# A lower bound for every wave function made of electron pairs in fixed orbitals: one C–N σ and one π bond of glycolonitrile

Glycolonitrile (C₂H₃NO, SMILES OCC#N, with its heavy atoms numbered from the left). Bond lengths in Å: C3–N 1.14. We keep 4 electrons in 4 localized RHF/6-31G orbitals, and freeze the other 26. Filled in the mean field: 1 = σ(C3–N), 2 = π(C3–N). Empty: 3 = π*(C3–N), 4 = σ*(C3–N).

H = Σ h_pq E_pq + ½ Σ (pq|rs) (E_pq E_rs − δ_qr E_ps), where E_pq = a†_p↑ a_q↑ + a†_p↓ a_q↓. It is defined by these rounded integrals, in units of 5 millihartree, with h_pq = h_qp and (pq|rs) = (qp|rs) = (rs|pq). Any others are zero.
h11 = −641, h22 = −425, h33 = −350, h44 = −270, h13 = 1, h14 = 23, h23 = 19, h34 = −1
(11|11) = 171, (11|22) = 118, (11|33) = 118, (11|44) = 153, (22|22) = 104, (22|33) = 106, (22|44) = 114, (33|33) = 113, (33|44) = 118, (44|44) = 148
(12|12) = 16, (13|13) = 7, (14|14) = 31, (23|23) = 32, (24|24) = 7, (34|34) = 10
(11|14) = −11, (11|23) = −7, (22|14) = −6, (22|23) = −6, (33|14) = −5, (33|23) = −5, (44|14) = −10, (44|23) = −6
(12|13) = −1, (12|34) = 12, (13|24) = 6, (13|34) = −1, (14|23) = 24

Proved bounds are rounded outwards, the gaps between them come from the printed numbers, and a number after “at most” is rounded up. Means, estimates and other approximate numbers below are rounded one at a time, so a list of them can miss its exact total in the last digit, and one that shows as zero may just be small.

Let E be the lowest energy of 4 electrons among states in which each of these orbitals is either empty or doubly occupied (seniority zero). They include perfect pairing, the antisymmetrized geminal power and pair coupled cluster in these orbitals, so a lower bound on E limits the expectation value of H in any of those wave functions.

## Pairs as hard-core bosons

Let b_p = a_p↓ a_p↑ and N_p = b_p†b_p, which is 0 or 1. The b of different orbitals commute, and b_p b_p† = 1 − N_p. On these states
H = Σ_p (2 h_pp + (pp|pp)) N_p + Σ_{p<q} (4 (pp|qq) − 2 K_pq) N_p N_q + Σ_{p<q} K_pq (b_p†b_q + b_q†b_p),
with K_pq = (pq|pq). Count departures from the mean-field state Φ by x_i = 1 − N_i for its filled orbitals and x_a = N_a for its empty ones. Then the first two sums are
D = −1417 + 671 x1 + 306 x2 + 231 x3 + 600 x4 + 440 x1x2 − 458 x1x3 − 550 x1x4 − 360 x2x3 − 442 x2x4 + 452 x3x4

## A trial state

Moving a pair from i to a raises D by some Δ. If that were the only excitation, it would have the amplitude −t, with t = K/(Δ/2 + √(Δ²/4 + K²)), and would lower the energy by K t. These are the main ones.

| i → a | K | Δ | t | K t |
| --- | --- | --- | --- | --- |
| 1 → 3 | 7 | 444 | 0.016 | 0.11 |
| 1 → 4 | 31 | 721 | 0.043 | 1.33 |
| 2 → 3 | 32 | 177 | 0.1752 | 5.61 |
| 2 → 4 | 7 | 464 | 0.015 | 0.11 |

Tuning the amplitudes numerically for the lowest energy gives
ψ = exp(−0.01 b3†b1 − 0.04 b4†b1 − 0.17 b3†b2 − 0.01 b4†b2) Φ.
Summing exactly over its 6 configurations gives ⟨x⟩ ≈ (0.002, 0.028, 0.028, 0.002). D has the mean −1410.788 and the hops −13.216, both rounded up, so E ≤ −1424.00.

## A nearly linear bound on D

The squares will need a positive multiple of each x, so first get rid of most of D's products. They are large, but they are nearly those of the square of the total charge. With y_i = −x_i and y_a = x_a, the sum Σ y is zero, so we may subtract (Σ λ_p y_p)(Σ y). That takes λ_p + λ_q from the coefficient of each y_p y_q, and λ_p from that of x_p, as x² = x. If every y_p y_q had the same coefficient, taking each λ to be half of it would remove them all. In general we tune the λ numerically for the best final bound, together with the bounds on the products that remain. That tuning allows the square of any combination of the b, or of the b†, and not only the simpler squares in the next section. Tuning the λ, with general squares and nothing rounded, reaches a lower bound of about −1424.03 (computed, not proved). With
λ = (275, 173, 183, 269),
D = −1417 + 396 x1 + 133 x2 + 48 x3 + 331 x4 − 8 x1x2 − 6 x1x4 − 4 x2x3
Drop the positive products. Bound each negative one by its own x, using x_p (1 − x_q) ≥ 0:
−8 x1x2 ≥ −8 x1, −6 x1x4 ≥ −6 x1, −4 x2x3 ≥ −4 x3
That leaves
D ≥ −1417 + 382 x1 + 133 x2 + 44 x3 + 331 x4

## Squares that vanish to first order

To first order in its amplitudes, a state like ψ is annihilated by B_i = b_i† + Σ_a t_ia b_a† and by B_a = b_a + Σ_i t_ia b_i. Subtract Σ z_p B_p†B_p from H. That removes the hop between i and a exactly if t_ia = K_ia/(z_i + z_a). The squares of the B also contain z_p x_p + r_p (1 − x_p), where r_p = Σ_q z_q t_pq², which we round up, and the r are what lowers the bound. A hop c between two filled or two empty orbitals becomes a square when |c| (x_p + x_q) is added, so that is taken from the x too. The z should be as large as all this allows. Subtracting μ Σ y trades the filled orbitals' coefficients against the empty ones'. The numerically tuned value μ = −42 leaves room for
z = (325.2, 78.8, 79.7, 364.1)
B1 = b1† + (7/404.9) b3† + (31/689.3) b4†
B2 = b2† + (32/158.5) b3† + (7/442.9) b4†
B3 = b3 + (7/404.9) b1 + (32/158.5) b2
B4 = b4 + (31/689.3) b1 + (7/442.9) b2

The squares' cross terms also change the hops between two filled or two empty orbitals, to c = K_pq − Σ_s z_s t_ps t_qs. The table below adds up their unrounded sizes for each orbital, and rounds up. The c are about
15.46 for 1–2, 9.50 for 3–4

| orbital | coefficient of x, with μ | z | r | sizes of its leftover hops | what is left |
| --- | --- | --- | --- | --- | --- |
| 1 | 340 | 325.2 | 0.761 | 15.47 | 0.091 |
| 2 | 91 | 78.8 | 3.34 | 15.47 | 0.07 |
| 3 | 86 | 79.7 | 3.31 | 9.5 | 0.11 |
| 4 | 373 | 364.1 | 0.678 | 9.5 | 0.078 |

No leftover is negative. Hence E ≥ −1417 − 0.761 − 3.34 − 3.31 − 0.678 = −1425.089.

The lower bound is at most 1.09 below the upper bound. Evaluating each nonnegative part in ψ shows where that slack lies.

| part | slack |
| --- | --- |
| the squares for the filled orbitals | 0.11 |
| the squares for the empty orbitals | 0.11 |
| the squares for the leftover hops | 0.85 |
| the products that were dropped or bounded | 0.01 |
| the leftover terms in x, and rounding | 0.01 |

## Putting the other hops to work

A hop K between two filled or two empty orbitals was paid for by the plain square of b_p + b_q or its adjoint, which doesn't vanish on ψ. Use the square of B_p + B_q instead. It pays for part of the main hops as well, and should win back up to about K Σ_s (t_ps + t_qs)².

| hop | K | estimated gain |
| --- | --- | --- |
| 1–2 | 16 | 0.83 |
| 3–4 | 10 | 0.51 |

Do this for 1–2 and 3–4. So subtract Σ Z_pq B_p†B_q, where the matrix Z has z on its diagonal and these K off it, and is positive definite. The amplitudes must now solve Σ_j Z_ij t_ja + Σ_b t_ib Z_ba = K_ia, and r_p = Σ t_pq Z_qs t_sp. With μ = −44, take
z = (338.3, 91.4, 90.4, 375.2)
B1 = b1† + 0.0088 b3† + 0.0431 b4†
B2 = b2† + 0.1747 b3† + 0.0098 b4†
B3 = b3 + 0.0088 b1 + 0.1747 b2
B4 = b4 + 0.0431 b1 + 0.0098 b2

The squares' cross terms also change the hops between two filled or two empty orbitals, to c = K_pq − Z_pq − Σ t_ps Z_su t_uq. The table below adds up their unrounded sizes for each orbital, and rounds up. The c are about
−0.37 for 1–2, −0.41 for 3–4

| orbital | coefficient of x, with μ | z | r | sizes of its leftover hops | what is left |
| --- | --- | --- | --- | --- | --- |
| 1 | 338 | 338.3 | 0.712 | 0.38 | 0.032 |
| 2 | 89 | 91.4 | 2.83 | 0.38 | 0.05 |
| 3 | 88 | 90.4 | 2.865 | 0.41 | 0.055 |
| 4 | 375 | 375.2 | 0.651 | 0.41 | 0.041 |

No leftover is negative. Rounding the amplitudes leaves hops between filled and empty orbitals whose sizes add up to at most 0.015. Hence E ≥ −1417 − 0.712 − 2.83 − 2.865 − 0.651 − 0.015 = −1424.073.

The lower bound is at most 0.08 below the upper bound. Evaluating each nonnegative part in ψ shows where that slack lies.

| part | slack |
| --- | --- |
| the squares for the filled orbitals | 0.01 |
| the squares for the empty orbitals | 0.01 |
| the squares for the leftover hops | 0.02 |
| the products that were dropped or bounded | 0.01 |
| the leftover terms in x, and rounding | 0.02 |
| rounding of the total and of the rows above | 0.01 |

## Is the true ground state paired?

Now allow any state, and let E′ be the lowest energy of all. Diagonalizing numerically gives E′ ≈ −1426.858. That is below the lower bound on E, which suggests that the answer is no, but isn't a proof.

H is small enough to diagonalize numerically, so we use the ground state and its energy to choose a short trial state, allowing up to six configurations and 20 determinants in all. For an upper bound, mix these configurations, where |2200⟩ means a†_1↑ a†_1↓ a†_2↑ a†_2↓ acting on the vacuum, and so on:
φ1 = |2200⟩
φ2 = |2020⟩
φ3 = |↑↑↓↓⟩ − 2|↑↓↑↓⟩ + |↑↓↓↑⟩ + |↓↑↑↓⟩ − 2|↓↑↓↑⟩ + |↓↓↑↑⟩
φ4 = |0202⟩
The determinant |2200⟩ has the energy −2·641 − 2·425 + 171 + 104 + 4·118 − 2·16 = −1417. By the Slater–Condon rules, the lower triangle of ⟨φi|H + 1417|φj⟩ is
φ1: 0
φ2: 32, 177
φ3: 144, 72, 5862
φ4: 31, 0, 72, 721
Take ψ′ = 50 φ1 − 8 φ2 − φ3 − 2 φ4. Then ⟨ψ′|H + 1417|ψ′⟩ = −24686 and ⟨ψ′|ψ′⟩ = 2580, so E′ ≤ −1417 − 24686/2580 ≤ −1426.56.

That is below the bound on E, so every paired wave function in these orbitals misses the true energy by at least 2.48.

## Result

So, rounding outwards, −1424.08 ≤ E ≤ −1424.00 is proved for this Hamiltonian. The window is 0.08 wide (about 0.40 millihartree), against the 7 by which the upper bound lies below the mean-field determinant. Diagonalizing in floating point gives E ≈ −1424.01, which isn't part of the proof.

# The same method for one C–N σ and one π bond of glycolonitrile with its C3–N bond stretched to 1.65 Å

Glycolonitrile (C₂H₃NO, SMILES OCC#N, with its heavy atoms numbered from the left), with its C3–N bond stretched from 1.14 to 1.65 Å. We keep 4 electrons in 4 localized RHF/6-31G orbitals, and freeze the other 26. Filled in the mean field: 1 = σ(C3–N), 2 = π(C3–N). Empty: 3 = π*(C3–N), 4 = σ*(C3–N).

H = Σ h_pq E_pq + ½ Σ (pq|rs) (E_pq E_rs − δ_qr E_ps), where E_pq = a†_p↑ a_q↑ + a†_p↓ a_q↓. It is defined by these rounded integrals, in units of 5 millihartree, with h_pq = h_qp and (pq|rs) = (qp|rs) = (rs|pq). Any others are zero.
h11 = −454, h22 = −342, h33 = −313, h44 = −314, h13 = 1, h14 = −17, h23 = −8
(11|11) = 125, (11|22) = 94, (11|33) = 96, (11|44) = 119, (22|22) = 88, (22|33) = 88, (22|44) = 91, (33|33) = 108, (33|44) = 107, (44|44) = 131
(12|12) = 11, (13|13) = 5, (14|14) = 32, (23|23) = 30, (24|24) = 5, (34|34) = 7
(11|14) = 7, (11|23) = 2, (22|14) = 7, (22|23) = 7, (33|14) = −12, (33|23) = −16, (44|12) = −1, (44|14) = −12, (44|23) = −12
(12|13) = 3, (12|14) = 1, (12|23) = 1, (12|24) = 3, (12|34) = 7, (13|24) = 5, (14|23) = 25, (14|34) = −1, (23|34) = −1

Let E be the lowest energy of 4 electrons among states in which each of these orbitals is either empty or doubly occupied (seniority zero).

## Pairs as hard-core bosons

On these states
H = Σ_p (2 h_pp + (pp|pp)) N_p + Σ_{p<q} (4 (pp|qq) − 2 K_pq) N_p N_q + Σ_{p<q} K_pq (b_p†b_q + b_q†b_p),
with K_pq = (pq|pq). Count departures from the mean-field state Φ by x_i = 1 − N_i for its filled orbitals and x_a = N_a for its empty ones. Then the first two sums are
D = −1025 + 429 x1 + 242 x2 + 148 x3 + 269 x4 + 354 x1x2 − 374 x1x3 − 412 x1x4 − 292 x2x3 − 354 x2x4 + 414 x3x4

## A trial state

| i → a | K | Δ | t | K t |
| --- | --- | --- | --- | --- |
| 1 → 3 | 5 | 203 | 0.0246 | 0.12 |
| 1 → 4 | 32 | 286 | 0.1105 | 3.54 |
| 2 → 3 | 30 | 98 | 0.2818 | 8.45 |
| 2 → 4 | 5 | 157 | 0.032 | 0.16 |

Tuning the amplitudes numerically for the lowest energy gives
ψ = exp(−0.01 b3†b1 − 0.11 b4†b1 − 0.28 b3†b2 − 0.01 b4†b2) Φ.
Summing exactly over its 6 configurations gives ⟨x⟩ ≈ (0.012, 0.073, 0.073, 0.012). D has the mean −1014.388 and the hops −22.592, both rounded up, so E ≤ −1036.98.

## A nearly linear bound on D

With y_i = −x_i and y_a = x_a, the sum Σ y is zero, so we may subtract (Σ λ_p y_p)(Σ y). Tuning the λ, with general squares and nothing rounded, reaches a lower bound of about −1037.03 (computed, not proved). With
λ = (208, 126, 166, 228),
D = −1025 + 221 x1 + 116 x2 − 18 x3 + 41 x4 + 20 x1x2 + 24 x1x4 + 20 x3x4
Keep each positive product k_ia x_i x_a whose filled and empty orbitals are joined by a hop, and drop the other positive products.
That leaves
D ≥ −1025 + 221 x1 + 116 x2 − 18 x3 + 41 x4 + 24 x1x4

## Squares that vanish to first order

Subtract Σ z_p B_p†B_p from H. Subtract the square of b_i†b_a + t_ia too, with the weight k_ia, which uses up a kept product and costs k_ia t_ia². That removes the hop between i and a exactly if t_ia = K_ia/(z_i + z_a + k_ia). The numerically tuned value μ = −65 leaves room for
z = (147.2, 45.8, 45.9, 102)
B1 = b1† + (5/193.1) b3† + (32/273.2) b4†
B2 = b2† + (30/91.7) b3† + (5/147.8) b4†
B3 = b3 + (5/193.1) b1 + (30/91.7) b2
B4 = b4 + (32/273.2) b1 + (5/147.8) b2

The squares' cross terms also change the hops between two filled or two empty orbitals, to c = K_pq − Σ_s z_s t_ps t_qs. The table below adds up their unrounded sizes for each orbital, and rounds up. The c are about
10.21 for 1–2, 6.05 for 3–4

| orbital | coefficient of x, with μ | z | r | sizes of its leftover hops | what is left |
| --- | --- | --- | --- | --- | --- |
| 1 | 156 | 147.2 | 1.431 | 10.21 | 0.021 |
| 2 | 51 | 45.8 | 5.03 | 10.21 | 0.02 |
| 3 | 47 | 45.9 | 5.001 | 6.05 | 0.051 |
| 4 | 106 | 102 | 2.072 | 6.05 | 0.022 |

No leftover is negative. The terms k t² add up to at most 0.33. Hence E ≥ −1025 − 1.431 − 5.03 − 5.001 − 2.072 − 0.33 = −1038.864.

The lower bound is at most 1.89 below the upper bound.

| part | slack |
| --- | --- |
| the squares for the filled orbitals | 0.17 |
| the squares for the empty orbitals | 0.17 |
| the squares for the leftover hops | 1.50 |
| the squares of the b_i†b_a + t | 0.01 |
| the products that were dropped or bounded | 0.03 |
| the leftover terms in x, and rounding | 0.01 |

## Putting the other hops to work

A hop K between two filled or two empty orbitals was paid for by the plain square of b_p + b_q or its adjoint, which doesn't vanish on ψ. Use the square of B_p + B_q instead.

| hop | K | estimated gain |
| --- | --- | --- |
| 1–2 | 11 | 1.62 |
| 3–4 | 7 | 1.06 |

Do this for 1–2 and 3–4. So subtract Σ Z_pq B_p†B_q, where the matrix Z has z on its diagonal and these K off it, and is positive definite. The amplitudes must now solve Σ_j Z_ij t_ja + Σ_b t_ib Z_ba + k_ia t_ia = K_ia, and r_p = Σ t_pq Z_qs t_sp. With μ = −67, take
z = (154.8, 52.8, 52.6, 109.3)
B1 = b1† + 0.0054 b3† + 0.1105 b4†
B2 = b2† + 0.2833 b3† + 0.0111 b4†
B3 = b3 + 0.0054 b1 + 0.2833 b2
B4 = b4 + 0.1105 b1 + 0.0111 b2

The squares' cross terms also change the hops between two filled or two empty orbitals, to c = K_pq − Z_pq − Σ t_ps Z_su t_uq. The table below adds up their unrounded sizes for each orbital, and rounds up. The c are about
−0.43 for 1–2, −0.60 for 3–4

| orbital | coefficient of x, with μ | z | r | sizes of its leftover hops | what is left |
| --- | --- | --- | --- | --- | --- |
| 1 | 154 | 154.8 | 1.345 | 0.44 | 0.105 |
| 2 | 49 | 52.8 | 4.28 | 0.44 | 0.04 |
| 3 | 49 | 52.6 | 4.276 | 0.61 | 0.066 |
| 4 | 108 | 109.3 | 1.924 | 0.61 | 0.014 |

No leftover is negative. Rounding the amplitudes leaves hops between filled and empty orbitals whose sizes add up to at most 0.02. The terms k t² add up to at most 0.294. Hence E ≥ −1025 − 1.345 − 4.28 − 4.276 − 1.924 − 0.02 − 0.294 = −1037.139.

The lower bound is at most 0.16 below the upper bound.

| part | slack |
| --- | --- |
| the squares for the filled orbitals | 0.01 |
| the squares for the empty orbitals | 0.00 |
| the squares for the leftover hops | 0.08 |
| the squares of the b_i†b_a + t | 0.00 |
| the products that were dropped or bounded | 0.03 |
| the leftover terms in x, and rounding | 0.03 |
| rounding of the total and of the rows above | 0.01 |

## Testing a natural-orbital functional

Piris's functional PNOF7 prescribes the means of x_p x_q and b_p†b_q directly, without a wave function. Pair the orbitals as 1–4 and 2–3, and let φ_p = √(⟨x_p⟩(1 − ⟨x_p⟩)). The two orbitals of a pair are excited together, with ⟨b_i†b_a⟩ = −φ_i. Orbitals of different pairs are excited independently, and yet have ⟨b_p†b_q⟩ = −φ_p φ_q. With ⟨x⟩ = 0.018 and 0.087 for the pairs, which is near its minimum, and 0 for any other orbital, its energy is about −1038.78. That is below the bound, so no paired state has these means, and some part of the proof must be negative for them.

| part | value for PNOF7 |
| --- | --- |
| the squares for the filled orbitals | −1.17 |
| the squares for the empty orbitals | −0.77 |
| the squares for the leftover hops | 0.19 |
| the squares of the b_i†b_a + t | 0.02 |
| the products that were dropped or bounded | 0.06 |
| the leftover terms in x, and rounding | 0.03 |

## Is the true ground state paired?

Now allow any state, and let E′ be the lowest energy of all. Diagonalizing numerically gives E′ ≈ −1043.107. That is below the lower bound on E, which suggests that the answer is no, but isn't a proof.

H is small enough to diagonalize numerically, so we use the ground state and its energy to choose a short trial state, allowing up to six configurations and 20 determinants in all. For an upper bound, mix these configurations, where |2↑↓0⟩ means a†_1↑ a†_1↓ a†_2↑ a†_3↓ acting on the vacuum, and so on:
φ1 = |2200⟩
φ2 = |2020⟩
φ3 = |↑↑↓↓⟩ − 2|↑↓↑↓⟩ + |↑↓↓↑⟩ + |↓↑↑↓⟩ − 2|↓↑↓↑⟩ + |↓↓↑↑⟩
φ4 = |0202⟩
φ5 = |2↑↓0⟩ − |2↓↑0⟩
The determinant |2200⟩ has the energy −2·454 − 2·342 + 125 + 88 + 4·94 − 2·11 = −1025. By the Slater–Condon rules, the lower triangle of ⟨φi|H + 1025|φj⟩ is
φ1: 0
φ2: 30, 98
φ3: 150, 108, 2724
φ4: 32, 0, 108, 286
φ5: 0, −46, −108, 0, 138
Take ψ′ = 20 φ1 − 5 φ2 − φ3 − 2 φ4 − 2 φ5. Then ⟨ψ′|H + 1025|ψ′⟩ = −7530 and ⟨ψ′|ψ′⟩ = 449, so E′ ≤ −1025 − 7530/449 ≤ −1041.77.

That is below the bound on E, so every paired wave function in these orbitals misses the true energy by at least 4.63.

## Result

So, rounding outwards, −1037.14 ≤ E ≤ −1036.98 is proved for this Hamiltonian. The window is 0.16 wide (about 0.80 millihartree), against the 11.98 by which the upper bound lies below the mean-field determinant. Diagonalizing in floating point gives E ≈ −1036.99, which isn't part of the proof.

# The same method for 4 electrons in 4 orbitals of glycolonitrile with its C3–N bond stretched to 2.40 Å

Glycolonitrile (C₂H₃NO, SMILES OCC#N, with its heavy atoms numbered from the left), with its C3–N bond stretched from 1.14 to 2.40 Å. We keep 4 electrons in 4 localized RHF/6-31G orbitals, and freeze the other 26. Filled in the mean field: 1 = sp(C3), 2 = π(C3–N). Empty: 3 = π*(C3–N), 4 = p(N).

H = Σ h_pq E_pq + ½ Σ (pq|rs) (E_pq E_rs − δ_qr E_ps), where E_pq = a†_p↑ a_q↑ + a†_p↓ a_q↓. It is defined by these rounded integrals, in units of 5 millihartree, with h_pq = h_qp and (pq|rs) = (qp|rs) = (rs|pq). Any others are zero.
h11 = −387, h22 = −278, h33 = −282, h44 = −250, h12 = 3, h13 = 1, h14 = −13, h23 = −38, h24 = −1
(11|11) = 126, (11|22) = 75, (11|33) = 84, (11|44) = 60, (22|22) = 78, (22|33) = 82, (22|44) = 84, (33|33) = 89, (33|44) = 86, (44|44) = 143
(12|12) = 8, (13|13) = 10, (14|14) = 6, (23|23) = 39, (24|24) = 4, (34|34) = 4
(11|14) = 15, (11|23) = 27, (22|12) = −1, (22|13) = −1, (22|23) = −6, (33|12) = −1, (33|13) = −1, (33|14) = 2, (33|23) = −2, (44|13) = −1, (44|14) = −14, (44|23) = −37
(12|13) = 9, (12|34) = 3, (13|24) = 2, (13|34) = 2, (14|23) = 13, (24|34) = −3

Let E be the lowest energy of 4 electrons among states in which each of these orbitals is either empty or doubly occupied (seniority zero).

## Pairs as hard-core bosons

On these states
H = Σ_p (2 h_pp + (pp|pp)) N_p + Σ_{p<q} (4 (pp|qq) − 2 K_pq) N_p N_q + Σ_{p<q} K_pq (b_p†b_q + b_q†b_p),
with K_pq = (pq|pq). Count departures from the mean-field state Φ by x_i = 1 − N_i for its filled orbitals and x_a = N_a for its empty ones. Then the first two sums are
D = −842 + 364 x1 + 194 x2 + 91 x3 + 199 x4 + 284 x1x2 − 316 x1x3 − 228 x1x4 − 250 x2x3 − 328 x2x4 + 336 x3x4

## A trial state

| i → a | K | Δ | t | K t |
| --- | --- | --- | --- | --- |
| 1 → 3 | 10 | 139 | 0.072 | 0.72 |
| 1 → 4 | 6 | 335 | 0.018 | 0.11 |
| 2 → 3 | 39 | 35 | 0.64734 | 25.25 |
| 2 → 4 | 4 | 65 | 0.0613 | 0.25 |

Tuning the amplitudes numerically for the lowest energy gives
ψ = exp(−0.03 b3†b1 − 0.02 b4†b1 − 0.64 b3†b2 − 0.02 b4†b2) Φ.
Summing exactly over its 6 configurations gives ⟨x⟩ ≈ (0.001, 0.291, 0.291, 0.001). D has the mean −831.59 and the hops −35.87, both rounded up, so E ≤ −867.46.

## A nearly linear bound on D

With y_i = −x_i and y_a = x_a, the sum Σ y is zero, so we may subtract (Σ λ_p y_p)(Σ y). Tuning the λ, with general squares and nothing rounded, reaches a lower bound of about −867.51 (computed, not proved). With
λ = (169, 115, 135, 201),
D = −842 + 195 x1 + 79 x2 − 44 x3 − 2 x4 − 12 x1x3 + 142 x1x4 − 12 x2x4
Keep each positive product k_ia x_i x_a whose filled and empty orbitals are joined by a hop, and drop the other positive products. Bound each negative one by its own x, using x_p (1 − x_q) ≥ 0:
−12 x1x3 ≥ −12 x1, −12 x2x4 ≥ −12 x4
That leaves
D ≥ −842 + 183 x1 + 79 x2 − 44 x3 − 14 x4 + 142 x1x4

## Squares that vanish to first order

Subtract Σ z_p B_p†B_p from H. Subtract the square of b_i†b_a + t_ia too, with the weight k_ia, which uses up a kept product and costs k_ia t_ia². That removes the hop between i and a exactly if t_ia = K_ia/(z_i + z_a + k_ia). The numerically tuned value μ = −82 leaves room for
z = (95.4, 12.7, 41.6, 64.6)
B1 = b1† + (10/137) b3† + (6/302) b4†
B2 = b2† + (39/54.3) b3† + (4/77.3) b4†
B3 = b3 + (10/137) b1 + (39/54.3) b2
B4 = b4 + (6/302) b1 + (4/77.3) b2

The squares' cross terms also change the hops between two filled or two empty orbitals, to c = K_pq − Σ_s z_s t_ps t_qs. The table below adds up their unrounded sizes for each orbital, and rounds up. The c are about
5.75 for 1–2, 3.39 for 3–4

| orbital | coefficient of x, with μ | z | r | sizes of its leftover hops | what is left |
| --- | --- | --- | --- | --- | --- |
| 1 | 101 | 95.4 | 0.248 | 5.76 | 0.088 |
| 2 | −3 | 12.7 | 21.633 | 5.76 | 0.173 |
| 3 | 38 | 41.6 | 7.06 | 3.39 | 0.07 |
| 4 | 68 | 64.6 | 0.072 | 3.39 | 0.082 |

No leftover is negative. The terms k t² add up to at most 0.057. Hence E ≥ −842 − 0.248 − 21.633 − 7.06 − 0.072 − 0.057 = −871.07.

The lower bound is at most 3.61 below the upper bound.

| part | slack |
| --- | --- |
| the squares for the filled orbitals | 0.21 |
| the squares for the empty orbitals | 0.42 |
| the squares for the leftover hops | 2.89 |
| the squares of the b_i†b_a + t | 0.00 |
| the products that were dropped or bounded | 0.01 |
| the leftover terms in x, and rounding | 0.08 |

## Putting the other hops to work

A hop K between two filled or two empty orbitals was paid for by the plain square of b_p + b_q or its adjoint, which doesn't vanish on ψ. Use the square of B_p + B_q instead.

| hop | K | estimated gain |
| --- | --- | --- |
| 1–2 | 8 | 5.05 |
| 3–4 | 4 | 2.41 |

Do this for 1–2 and 3–4. So subtract Σ Z_pq B_p†B_q, where the matrix Z has z on its diagonal and these K off it, and is positive definite. The amplitudes must now solve Σ_j Z_ij t_ja + Σ_b t_ib Z_ba + k_ia t_ia = K_ia, and r_p = Σ t_pq Z_qs t_sp. With μ = −61, take
z = (121.3, 29.9, 29.5, 46.5)
B1 = b1† + 0.0313 b3† + 0.0185 b4†
B2 = b2† + 0.6513 b3† + 0.0163 b4†
B3 = b3 + 0.0313 b1 + 0.6513 b2
B4 = b4 + 0.0185 b1 + 0.0163 b2

The squares' cross terms also change the hops between two filled or two empty orbitals, to c = K_pq − Z_pq − Σ t_ps Z_su t_uq. The table below adds up their unrounded sizes for each orbital, and rounds up. The c are about
−0.67 for 1–2, −0.49 for 3–4

| orbital | coefficient of x, with μ | z | r | sizes of its leftover hops | what is left |
| --- | --- | --- | --- | --- | --- |
| 1 | 122 | 121.3 | 0.05 | 0.67 | 0.08 |
| 2 | 18 | 29.9 | 12.611 | 0.67 | 0.041 |
| 3 | 17 | 29.5 | 13.129 | 0.49 | 0.139 |
| 4 | 47 | 46.5 | 0.055 | 0.49 | 0.065 |

No leftover is negative. Rounding the amplitudes leaves hops between filled and empty orbitals whose sizes add up to at most 0.022. The terms k t² add up to at most 0.049. Hence E ≥ −842 − 0.05 − 12.611 − 13.129 − 0.055 − 0.022 − 0.049 = −867.916.

The lower bound is at most 0.46 below the upper bound.

| part | slack |
| --- | --- |
| the squares for the filled orbitals | 0.02 |
| the squares for the empty orbitals | 0.04 |
| the squares for the leftover hops | 0.31 |
| the squares of the b_i†b_a + t | 0.00 |
| the products that were dropped or bounded | 0.01 |
| the leftover terms in x, and rounding | 0.08 |

## Is the true ground state paired?

Now allow any state, and let E′ be the lowest energy of all. Diagonalizing numerically gives E′ ≈ −869.263. That is below the lower bound on E, which suggests that the answer is no, but isn't a proof.

H is small enough to diagonalize numerically, so we use the ground state and its energy to choose a short trial state, allowing up to six configurations and 20 determinants in all. For an upper bound, mix these configurations, where |↑20↓⟩ means a†_1↑ a†_2↑ a†_2↓ a†_4↓ acting on the vacuum, and so on:
φ1 = |2200⟩
φ2 = |2020⟩
φ3 = |↑↑↓↓⟩ − 2|↑↓↑↓⟩ + |↑↓↓↑⟩ + |↓↑↑↓⟩ − 2|↓↑↓↑⟩ + |↓↓↑↑⟩
φ4 = |↑20↓⟩ − |↓20↑⟩
φ5 = |2↑↓0⟩ − |2↓↑0⟩
The determinant |2200⟩ has the energy −2·387 − 2·278 + 126 + 78 + 4·75 − 2·8 = −842. By the Slater–Condon rules, the lower triangle of ⟨φi|H + 842|φj⟩ is
φ1: 0
φ2: 39, 35
φ3: 78, 60, 1566
φ4: 4, 0, −378, 198
φ5: 2, 10, 24, 46, 110
Take ψ′ = 20 φ1 − 12 φ2 − φ3 − 2 φ4 + φ5. Then ⟨ψ′|H + 842|ψ′⟩ = −15116 and ⟨ψ′|ψ′⟩ = 566, so E′ ≤ −842 − 15116/566 ≤ −868.70.

That is below the bound on E, so every paired wave function in these orbitals misses the true energy by at least 0.78.

## Result

So, rounding outwards, −867.92 ≤ E ≤ −867.46 is proved for this Hamiltonian. The window is 0.46 wide (about 2.3 millihartree), against the 25.46 by which the upper bound lies below the mean-field determinant. Diagonalizing in floating point gives E ≈ −867.47, which isn't part of the proof.